Cutting a C₁₄H₁₂ hydrocarbon with two hexagons into fragments: lower bounds in the Hubbard model

The molecule is C₁₄H₁₂, with the SMILES C=CC1=CC2=C(C=C1)C(=C)C=CC2=C. Its 14 carbons, numbered in that order, have one π orbital each, and the 15 bonds are 1–2–…–8, 9–10, 11–12–13–14, 3–8, 5–13, 6–9 and 9–11. The Hamiltonian is H = −t Σ hᵢⱼ + U Σ nᵢ↑nᵢ↓, where hᵢⱼ = Σσ (c†ᵢσ cⱼσ + h.c.) hops along a bond. Here t = 1 and U = 12, so energies are in units of t.

We bound E₀, the lowest energy of this finite lattice model with 14 π electrons, using interacting pieces of at most six atoms.

Bounds are rounded outwards (lower ones down, upper ones up). Gaps and percentages come from the printed numbers.

From above, the best determinant found, which breaks spin symmetry with |n↑ − n↓| up to 0.99, gives −2.475 and a matrix-product state of bond dimension 200 gives E₀ ≤ −3.295, with a hopping energy of −6.44. For a lower bound, put xᵢ = nᵢ − 1 and qᵢ = xᵢ²/2. Since Σxᵢ = 0, the on-site terms equal 12Σqᵢ. If H is cut into pieces, E₀ is at least the sum of their lowest eigenvalues, each taken over all electron numbers N and spins S (Anderson's bound).

Start with the stars (an atom and its neighbours). A piece that lies inside a larger one is dropped. Each term is shared equally among those of the 11 pieces that contain it. Like pieces share a row.

piece | how many | N, S | energy ≥
−h₁₂ − (1/2)h₂₃ + 12q₁ + 6q₂ + 3q₃ | 1 | 3, 1/2 | −0.50043
−(1/2)(h₂₃ + h₃₄ + h₃₈) + 6q₂ + 3q₃ + 4(q₄ + q₈) | 1 | 4, 1 | −0.49198
−(1/2)(h₃₄ + h₄₅) + 3(q₃ + q₅) + 4q₄ | 1 | 3, 1/2 | −0.39972
−(1/2)(h₃₈ + h₇₈) + 3q₃ + 4(q₇ + q₈) | 2 | 3, 1/2 | −0.37727
−(1/2)(h₄₅ + h₅₆ + h₅,₁₃) + 4(q₄ + q₁₃) + 3(q₅ + q₆) | 2 | 4, 1 | −0.55160
−(1/2)(h₅,₁₃ + h₁₂,₁₃) − h₁₃,₁₄ + 3q₅ + 4(q₁₂ + q₁₃) + 12q₁₄ | 2 | 4, 1 | −0.66412
−(1/2)(h₉,₁₁ + h₁₁,₁₂) + 4(q₉ + q₁₁ + q₁₂) | 2 | 3, 1/2 | −0.35386

So E₀ ≥ −0.50043 − 0.49198 − 0.39972 − 2×0.37727 − 2×0.55160 − 2×0.66412 − 2×0.35386 = −5.28583. The pieces' ground states disagree: ⟨h₉,₁₁⟩ is 0.46 in {6, 9, 10, 11} but 0.67 in {9, 11, 12} (the trial state has 0.33), and ⟨q₅⟩ is 0.018 in {5, 12, 13, 14} but 0.066 in {4, 5, 6, 13} (the trial state has 0.024). Moving a little of a term to the piece where it contributes the higher energy raises the sum.

The next table tunes the shares, then adds a free-electron piece that spans the whole graph (its minimum is −Σ|one-electron levels|), and then lets overlapping pieces trade terms Sᵢ·Sⱼ, xᵢxⱼ and longer hops that cancel in the sum. A linking piece is a bond that those rings miss, with its neighbours if that makes at most six.

pieces | how many | atoms in each | equal | tuned | free piece | trades | gap/hopping energy | seconds
bonds | 15 | 2 | −9.977 | −9.615 | −9.595 | −9.595 | 98% | 1.8
stars | 11 | 3–4 | −5.286 | −3.897 | −3.897 | −3.867 | 8.9% | 4.4
connected triples | 21 | 3 | −6.096 | −4.840 | −4.840 | −4.775 | 23% | 11
hexagons with linking pieces | 5 | 4–6 | −4.708 | −3.896 | −3.896 | −3.810 | 8.0% | 14
connected sets of four | 33 | 4 | −5.742 | −3.808 | −3.808 | −3.672 | 5.9% | 64
bonds with all their neighbours | 12 | 4–6 | −5.007 | −3.584 | −3.584 | −3.517 | 3.4% | 50

For the bonds with all their neighbours, the three steps remove 83%, 0% and 4% of the equal shares' gap. The connected sets of four end above the hexagons with linking pieces, although the latter have up to six atoms.

Here is a whole certificate on the bonds with all their neighbours, with the shares from the column “tuned” rounded. A piece's slack is its mean in the trial state less its bound.

piece | copies | N, S | energy ≥ | slack
−h₁₂ − 0.69h₂₃ − 0.18h₃₄ − 0.16h₃₈ + 12q₁ + 11.68q₂ + 3.78q₃ + 0.42q₄ − 0.02q₈ | 1 | 5, 1/2 | −0.514 | 0.017
−0.14h₂₃ − 0.34h₃₄ − 0.17(h₃₈ + h₄₅) + 0.19q₂ + 3.67q₃ + 4.21q₄ − 0.05q₅ + 0.3q₈ | 1 | 4, 1 or 6, 1 | −0.193 | 0.024
−0.17h₂₃ − 0.22h₃₄ − 0.47h₃₈ − 0.28h₇₈ + 0.13q₂ + 4.59q₃ + 0.39q₄ + 0.1q₇ + 6.48q₈ | 1 | 5, 1/2 | −0.273 | 0.031
−0.26(h₃₄ + h₅,₁₃) − 0.58h₄₅ − 0.29h₅₆ + 6.49q₄ + 6.48q₅ + 0.34q₆ + 0.22q₁₃ | 1 | 5, 1/2 | −0.334 | 0.047
−0.2(h₃₈ + h₆₇) − 0.42h₇₈ − 0.04q₃ + 0.2q₆ + 4.61q₇ + 5q₈ | 1 | 4, 0 | −0.209 | 0.021
−0.16h₄₅ − 0.3h₅₆ − 0.12h₅,₁₃ − 0.15h₆₇ − 0.13h₆₉ + 0.33q₄ + 3.39q₅ + 3.42q₆ + 0.25q₇ + 0.06q₉ + 0.01q₁₃ | 1 | 6, 0 | −0.197 | 0.032
−0.09h₄₅ − 0.08(h₅₆ + h₁₂,₁₃) − 0.17(h₅,₁₃ + h₁₃,₁₄) + 0.16q₄ + 1.93(q₅ + q₁₃) + 0.04q₆ − 0.01q₁₂ + 2.21q₁₄ | 1 | 6, 0 | −0.137 | 0.013
−0.25h₅₆ − 0.56h₆₇ − 0.23h₆₉ − 0.3h₇₈ + 0.26q₅ + 6q₆ + 6.9q₇ + 0.24q₈ + 0.13q₉ | 1 | 5, 1/2 | −0.317 | 0.041
−0.08h₅₆ − 0.09(h₆₇ + h₉,₁₁) − 0.18(h₆₉ + h₉,₁₀) + 0.04q₅ + 2.05q₆ + 0.14q₇ + 2.03q₉ + 2.35q₁₀ | 1 | 6, 0 | −0.143 | 0.014
−0.45h₅,₁₃ − 0.5h₁₁,₁₂ − 0.92h₁₂,₁₃ − 0.83h₁₃,₁₄ − 0.05q₅ + 0.38q₁₁ + 11.53q₁₂ + 9.84q₁₃ + 9.79q₁₄ | 1 | 4, 0 or 6, 0 | −0.640 | 0.028
−0.46h₆₉ − 0.82h₉,₁₀ − 0.91h₉,₁₁ − 0.49h₁₁,₁₂ − 0.05q₆ + 9.78q₉ + 9.65q₁₀ + 11.53q₁₁ + 0.39q₁₂ | 1 | 5, 1/2 | −0.632 | 0.028
−0.01h₁₁,₁₂ + 0.09(q₁₁ + q₁₂) | 1 | 2, 0 | −0.005 | 0.003

So E₀ ≥ −0.514 − 0.193 − 0.273 − 0.334 − 0.209 − 0.197 − 0.137 − 0.317 − 0.143 − 0.640 − 0.632 − 0.005 = −3.594. The slacks add up to 0.299, which is this certificate's gap, and 16% of that lies in the piece on {3, 4, 5, 6, 13}. The best entry in the table of all the cuts gives −3.517 ≤ E₀ ≤ −3.295.